Two electrons on a ring with a sideways force

Two electrons (ħ = m = 1) move in the continuum on a ring of circumference 8, with −4 ≤ x ≤ 4, in the potential v(x) = −cos(πx/4). They have the softened Coulomb repulsion w(r) = 2/√(r² + 0.0625) along the chord r = (8/π)|sin(πΔx/8)|. E is the lowest singlet without flux. What does a flux Φ of half a quantum do?

Bounds, including those on w and one-electron levels, are rounded outwards (lower ones down, upper ones up). Gaps come from the printed numbers.

The lowest one-electron levels are:
Φ | orbital | free wavenumber | energy to first order in v | certified at least
0 | 1 | 0 | 0 + 0 | −0.628
0 | 2, 3 | ±(1/4)π | 0.308 + 0 ± 0 | 0.073, 0.616
0 | 4, 5 | ±(1/2)π | 1.234 + 0 ± 0 | 1.305, 1.389
½ | 1, 2 | ±(1/8)π | 0.077 + 0 ± 0.500 | −0.628, 0.065
Dropping w gives E ≥ −2 × 0.628 = −1.256, and w ≥ w(8/π) ≥ 0.781 raises that to −0.475.

A preliminary trial state gives E ≤ 0.61. Bazley's inequality w ≥ P[P(w + c)⁻¹P]⁻¹P − c holds for any projection P and shift c > 0. If P keeps the orbital products with energy under the cutoff 0.61 + c, all others stay at or above 0.61, and a finite matrix gives the bound. For the orbitals (1,1) alone, ⟨w⟩ ≈ 3.182 would become 1/0.33235 − 0.7 ≈ 2.309 at c = 0.7. The cutoff 1.31 keeps eight singlets and gives 0.599. The best trial state's main configurations in the first eight orbitals have these uncertified weights.
orbitals | energy | in that matrix's lowest state | in the best trial state
(1,1) | −2 × 0.628 = −1.256 | 0.4970 | 0.4813
(1,3) | −0.628 + 0.616 = −0.012 | 0.2996 | 0.3079
(2,2) | 2 × 0.073 = 0.146 | 0.2007 | 0.2065
(1,5) | −0.628 + 1.389 = 0.761 | 0.0018 | 0.0020
(3,3) | 2 × 0.616 = 1.232 | 0.0009 | 0.0010
(2,4) | 0.073 + 1.305 = 1.378 | left out | 0.0008
all others | – | under 0.0005 | 0.0005

Rayleigh–Ritz gives upper bounds, and gaps are relative to w's effect, 1.86.
c | cutoff | states | lower | upper | gap | time
0.7 | 1.31 | 8 | 0.5991 | 0.6070 | 0.42% | 40 ms
3 | 3.61 | 21 | 0.6012 | 0.6041 | 0.16% | 30 ms
10 | 10.61 | 61 | 0.60225 | 0.60283 | 0.031% | 50 ms
30 | 30.61 | 162 | 0.602470 | 0.602533 | 0.0034% | 80 ms
So 0.602470 ≤ E ≤ 0.602533. The trial state has ⟨w⟩ ≈ 1.17 and largest natural occupations 1.500, 0.415, 0.085, under 0.001.

The same method encloses the other states.
state | bound without w | main orbitals and weight | lower | upper | minus E
lowest triplet at Φ = 0 | −0.555 | (1,2), 91% | 0.662572 | 0.662613 | [0.060039, 0.060143]
lowest singlet at Φ = ½ | −1.256 | (1,1), 50% | 0.623249 | 0.623314 | [0.020716, 0.020844]
lowest triplet at Φ = ½ | −0.563 | (1,2), 90% | 0.638412 | 0.638447 | [0.035879, 0.035977]
The flux raises the ground state by between 0.020716 and 0.020844. The ground state is a singlet at both fluxes.

Other repulsions give:
w | ground state at Φ = 0 | at Φ = ½ | shift
0.2/√(r² + 0.0625) | singlet [−0.95492, −0.95486] | singlet [−0.95379, −0.95374] | [0.00107, 0.00118]
0.5/√(r² + 0.0625) | singlet [−0.56978, −0.56961] | singlet [−0.56696, −0.56680] | [0.00265, 0.00298]
1/√(r² + 0.0625) | singlet [−0.07967, −0.07946] | singlet [−0.07169, −0.07147] | [0.00777, 0.00820]
3/√(r² + 0.0625) | singlet [1.14818, 1.14821] | triplet [1.15862, 1.15866] | [0.01041, 0.01048]